A donor with mass ratio 20, m = 1, odd in z: a lower bound from the local energy, built term by term

An electron moves at distance r from a charge 1 fixed at the origin, and at distance ρ from the z axis. Its mass is 20 along z and 1 across, so throughout, the z terms of ∇² and of products of gradients are divided by 20. E is the lowest level with angular momentum 1 about the z axis that is odd in z. In the crystal's effective atomic units
  H = −∇²/2 + V, with V = −1/r.
A large variational calculation gives E ≈ −0.135504 (computed), and the continuum for this symmetry starts at 0. The task is to prove a lower bound without a basis set.

The configurations are 0 ≤ ρ ≤ r. The lowest state is unique and has no nodes beyond those that its symmetry forces, so it is χ times a function of r and ρ, where χ = (x + iy)z. As ∇²χ = 0, ∇²(χf) = χΔf, where Δf = ∇²f + 2∇χ·∇f/χ. Then
  |∇r|² = 1/20 + 19ρ²/(20r²), |∇ρ|² = 1, ∇r·∇ρ = ρ/r, Δr = 41/(10r) − 19ρ²/(20r³), Δρ = 3/ρ.

The local energy of φ = χ exp(−S) is
  W = Hφ/φ = V + ΔS/2 − |∇S|²/2.
For any state ψ of this form, integration by parts gives ⟨ψ|H − W|ψ⟩ = ∫|∇ψ − ψ∇φ/φ|²/2 ≥ 0, so E ≥ inf W (Barta's inequality). Here S must be finite inside the region. It may have cusps, but no kink across a surface, which would add a delta function to W. W is concave in the coefficients of S, so optimizing them is a convex problem with one constraint for each configuration, and only a few constraints are active. Adding a multiple of f to S changes W at the rate Δf/2 − ∇S·∇f. It can raise the best bound by at most its coefficient times the sum of these rates, weighted by the active constraints' Lagrange multipliers. Limits are for ε → 0⁺. Where W diverges, the constraint is that its leading coefficient is not negative, and the rates are those of that coefficient. The rates use the printed coefficients. Multipliers and optimized values are only computed. The multipliers add up to 1, apart from those where W diverges, and negligible ones are left out. “Proved” means that W ≥ the bound, with its denominators cleared, was verified rigorously for all configurations by Bernstein subdivision. Proved bounds are rounded down, and the gaps and their percentages come from the bounds and E as printed.

Start with S = αr, for which
  W = (41α − 20)/(20r) − 19αρ²/(40r³) − α²/40 − 19α²ρ²/(40r²).
With α = 0.64, E ≥ −0.205 is proved, which leaves a gap of 0.069 to the computed E.
At the optimum, the active constraints are:
  (1) r = 2, ρ = 2 (perpendicular to the axis): W = −α²/2 + 63α/80 − 1/2, multiplier 0.81
  (2) r = 1/ε, ρ = 1/ε (far away, perpendicular to the axis): W → −α²/2, multiplier 0.19
Constraint (1) lies on r = ρ, where
  W = (63α − 40)/(40ρ) − α²/2.

Each new term comes from a scan of simple ones, with constants sized from the variational wave function. Every candidate in turn is added, with all the coefficients roughly optimized, and one is picked by how much of the gap it closes, with a penalty for a long Δf. The other candidates shown are sampled afterwards, favouring those that gain, but leaving out any that beat it or nearly tie. Pairs of the candidates shown are tried too, though some may be skipped. A pair is kept only if it looks clearly better than those tried that include the term picked and have no tiny coefficient. The search also tries dropping a term that it added earlier, or changing any constant in it. These tries are reported only when they are adopted.

Round 1. About 70 candidates are tried for a term βf, including these:
  f = ρ³/r, Δf = 15ρ/r − 10ρ³/r³ + 57ρ⁵/(20r⁵). It makes ε²W → −2β² at r = 1/ε, ρ = 1/ε, so β = 0.
  f = ρ⁶/r⁵, Δf = 48ρ⁴/r⁵ − 79ρ⁶/r⁷ + 133ρ⁸/(4r⁹).
  f = ρ⁴/r³, Δf = 24ρ²/r³ − 357ρ⁴/(10r⁵) + 57ρ⁶/(4r⁷).
  f = ln(10 + ρ²), Δf = 8/(10 + ρ²) − 4ρ²/(10 + ρ²)².
With all the coefficients optimized again:
  f | rates at (1), (2) | weighted sum | best β | bound
  ρ⁶/r⁵ | −0.078, −0.64 | −0.18 | −0.077 | −0.188
  ρ⁴/r³ | −0.0025, −0.64 | −0.12 | −0.13 | −0.187
  ln(10 + ρ²) | 0.062, 0 | 0.050 | no gain (meaning under about 1% of what is left to gain)
Keep ρ⁴/r³, so that S = αr + βρ⁴/r³.
With β = −0.13 and α = 0.742, E ≥ −0.188 is proved, which leaves a gap of 0.052.
At the optimum, the active constraints are:
  (1) r = 1/ε, ρ = 1/ε (far away, perpendicular to the axis): W → −α²/2 − αβ − β²/2, multiplier 1
  (2) r = 1.15ε, ρ = ε (at the origin, at 60° to the axis): the coefficient of 1/ε in W, multiplier 0.39

Round 2. About 60 candidates are tried for a term γf, including these:
  f = ρ⁴/(r³(2 + r)), Δf = 24ρ²/(r³(2 + r)) − 357ρ⁴/(10r⁵(2 + r)) + 57ρ⁶/(4r⁷(2 + r)) − 59ρ⁴/(5r⁴(2 + r)²) + 133ρ⁶/(20r⁶(2 + r)²) + ρ⁴/(10r³(2 + r)³) + 19ρ⁶/(10r⁵(2 + r)³).
  f = ln(1 + ρ), Δf = 3/(ρ(1 + ρ)) − 1/(1 + ρ)². It makes εW → 3γ/2 at r = 2 + ε, ρ = ε, so γ ≥ 0.
  f = r²/(2 + r), Δf = 83/(10(2 + r)) − 43r/(10(2 + r)²) − 57ρ²/(20r(2 + r)²) + r²/(10(2 + r)³) + 19ρ²/(10(2 + r)³).
  f = ρ²/(r(2 + r)), Δf = 8/(r(2 + r)) − 8ρ²/(r³(2 + r)) + 57ρ⁴/(20r⁵(2 + r)) − 8ρ²/(r²(2 + r)²) + 57ρ⁴/(20r⁴(2 + r)²) + ρ²/(10r(2 + r)³) + 19ρ⁴/(10r³(2 + r)³).
With all the coefficients optimized again:
  f | rates at (1), (2) | weighted sum | best γ | bound
  ρ⁴/(r³(2 + r)) | 0, 0.85 | 0.33 | 0.64 | −0.160
  ln(1 + ρ) | 0, 1.5 | 0.59 | 0.28 | −0.168
  r²/(2 + r) | −0.61, 0 | −0.61 | −0.33 | −0.167
  ρ²/(r(2 + r)) | 0, 0.78 | 0.30 | 0.56 | −0.165
Keep ρ⁴/(r³(2 + r)), so that S = αr + βρ⁴/r³ + γρ⁴/(r³(2 + r)).
With γ = 0.7, β = −0.66 and α = 1.225, E ≥ −0.161 is proved, which leaves a gap of 0.025.
At the optimum, the active constraints are:
  (1) r = 3.65, ρ = 3.65 (perpendicular to the axis): multiplier 0.7
  (2) r = 2.3, ρ = 1.8 (at 52° to the axis): multiplier 0.3

Round 3. About 60 candidates are tried for a term δf, including these:
  f = ln(20 + ρ²), Δf = 8/(20 + ρ²) − 4ρ²/(20 + ρ²)².
  f = ρ², Δf = 8. It makes ε²W → −2δ² at r = 1/ε, ρ = 1/ε, so δ = 0.
  f = ρ²/(r(2 + r)).
  f = ln(50 + ρ²), Δf = 8/(50 + ρ²) − 4ρ²/(50 + ρ²)².
  f = rρ²/(2 + r), Δf = 8r/(2 + r) + 81ρ²/(10r(2 + r)) − 19ρ⁴/(20r³(2 + r)) − 19ρ⁴/(20r²(2 + r)²) − 41ρ²/(5(2 + r)²) + rρ²/(10(2 + r)³) + 19ρ⁴/(10r(2 + r)³). It makes ε²W → −2δ² at r = 1/ε, ρ = 1/ε, so δ = 0.
With all the coefficients optimized again:
  f | rates at (1), (2) | weighted sum | best δ | bound
  ln(20 + ρ²) | −0.037, 0.095 | 0.0026 | 1.3 | −0.1583
  ρ²/(r(2 + r)) | −0.029, 0.045 | −0.0068 | −0.82 | −0.1553
  ln(50 + ρ²) | −0.014, 0.045 | 0.0037 | 0.81 | −0.1581
Keep ρ²/(r(2 + r)), so that S = αr + βρ⁴/r³ + γρ⁴/(r³(2 + r)) + δρ²/(r(2 + r)).
With δ = −0.8, γ = 1.4, β = −0.73 and α = 1.286, E ≥ −0.1557 is proved, which leaves a gap of 0.020.
At the optimum, the active constraints are:
  (1) r = 3.34, ρ = 3.34 (perpendicular to the axis): multiplier 0.63
  (2) r = 2.55, ρ = 1.95 (at 50° to the axis): multiplier 0.3
  (3) r = 1/ε, ρ = 1/ε (far away, perpendicular to the axis): W → −α²/2 − αβ − β²/2, multiplier 0.07
  (4) r = ε, ρ = 0 (at the origin, along the axis): εW → 2.05α + 2δ − 1, multiplier 0.0029

Round 4. About 55 candidates are tried for a term ηf, including these:
  f = rρ²/(10 + r), Δf = 8r/(10 + r) + 81ρ²/(10r(10 + r)) − 19ρ⁴/(20r³(10 + r)) − 19ρ⁴/(20r²(10 + r)²) − 41ρ²/(5(10 + r)²) + rρ²/(10(10 + r)³) + 19ρ⁴/(10r(10 + r)³). It makes ε²W → −2η² at r = 1/ε, ρ = 1/ε, so η = 0.
  f = r²/(100 + r²), Δf = 10(8300 + 79r² − 76ρ²)/(100 + r²)³.
  f = ρ⁴/r², Δf = 24ρ²/r² − 239ρ⁴/(10r⁴) + 38ρ⁶/(5r⁶). It makes ε²W → −2η² at r = 1/ε, ρ = 1/ε, so η = 0.
  f = ρ⁶/r⁵.
With all the coefficients optimized again:
  f | rates at (1), (2), (3), (4) | weighted sum | best η | bound
  r²/(100 + r²) | −0.0020, 0.021, 0, 0 | 0.0050 | 1.7 | −0.1530
  ρ⁶/r⁵ | −0.261, 0.625, −0.556, 0 | −0.016 | −0.064 | −0.1547
Keep r²/(100 + r²), so that S = αr + βρ⁴/r³ + γρ⁴/(r³(2 + r)) + δρ²/(r(2 + r)) + ηr²/(100 + r²).
With η = 2, δ = −0.8, γ = 1.97, β = −0.86 and α = 1.27, E ≥ −0.1536 is proved, which leaves a gap of 0.018.
At the optimum, the active constraints are:
  (1) r = 5.7, ρ = 5.7 (perpendicular to the axis): multiplier 0.45
  (2) r = 2.73, ρ = 2.15 (at 52° to the axis): multiplier 0.35
  (3) r = 2.1, ρ = 2.1 (perpendicular to the axis): multiplier 0.2
  (4) r = ε, ρ = 0 (at the origin, along the axis): εW → 2.05α + 2δ − 1, multiplier 0.0027

Round 5. About 55 candidates are tried for a term ζf, including these:
  f = ρ⁴/(2 + r)³, Δf = 24ρ²/(2 + r)³ − 363ρ⁴/(10r(2 + r)⁴) + 57ρ⁶/(20r³(2 + r)⁴) + 57ρ⁶/(5r²(2 + r)⁵) + 3ρ⁴/(5(2 + r)⁵).
  f = ρ³/(5 + r), Δf = 15ρ/(5 + r) − 101ρ³/(10r(5 + r)²) + 19ρ⁵/(20r³(5 + r)²) + 19ρ⁵/(10r²(5 + r)³) + ρ³/(10(5 + r)³). It makes ε²W → −2ζ² at r = 1/ε, ρ = 1/ε, so ζ = 0.
  f = ρ²/(100 + r²), Δf = 8/(100 + r²) − 163ρ²/(10(100 + r²)²) + 2r²ρ²/(5(100 + r²)³) + 38ρ⁴/(5(100 + r²)³).
  f = ρ²/(5 + r), Δf = 8/(5 + r) − 81ρ²/(10r(5 + r)²) + 19ρ⁴/(20r³(5 + r)²) + 19ρ⁴/(10r²(5 + r)³) + ρ²/(10(5 + r)³).
With all the coefficients optimized again:
  f | rates at (1), (2), (3), (4) | weighted sum | best ζ | bound
  ρ⁴/(2 + r)³ | −0.211, 0.183, 0.113, 0 | −0.0083 | −0.33 | −0.1513
  ρ²/(100 + r²) | −0.021, 0.019, 0.011, 0 | −0.0006 | −9.4 | −0.1495
  ρ²/(5 + r) | −0.23, 0.22, 0.11, 0 | −0.0045 | −0.21 | −0.1528
Keep ρ²/(100 + r²), so that S = αr + βρ⁴/r³ + γρ⁴/(r³(2 + r)) + δρ²/(r(2 + r)) + ηr²/(100 + r²) + ζρ²/(100 + r²).
With ζ = −9, η = 9.4, δ = −0.59, γ = 0.96, β = −0.53 and α = 1.065, E ≥ −0.1499 is proved, which leaves a gap of 0.014.
The search went further, but those steps are left out, as each gained little or was not proved.

In all, S = 1.065r − 0.53ρ⁴/r³ + 0.96ρ⁴/(r³(2 + r)) − 0.59ρ²/(r(2 + r)) + 9.4r²/(100 + r²) − 9ρ²/(100 + r²)
gives E ≥ −0.1499. The gap is 21% of the first one, and 11% of the binding energy. Optimized, all the terms give −0.1495, and leaving out one that was added earlier would give:
  without ρ⁴/r³: −0.164
  without ρ⁴/(r³(2 + r)): −0.1521
  without ρ²/(r(2 + r)): −0.1509
  without r²/(100 + r²): −0.1537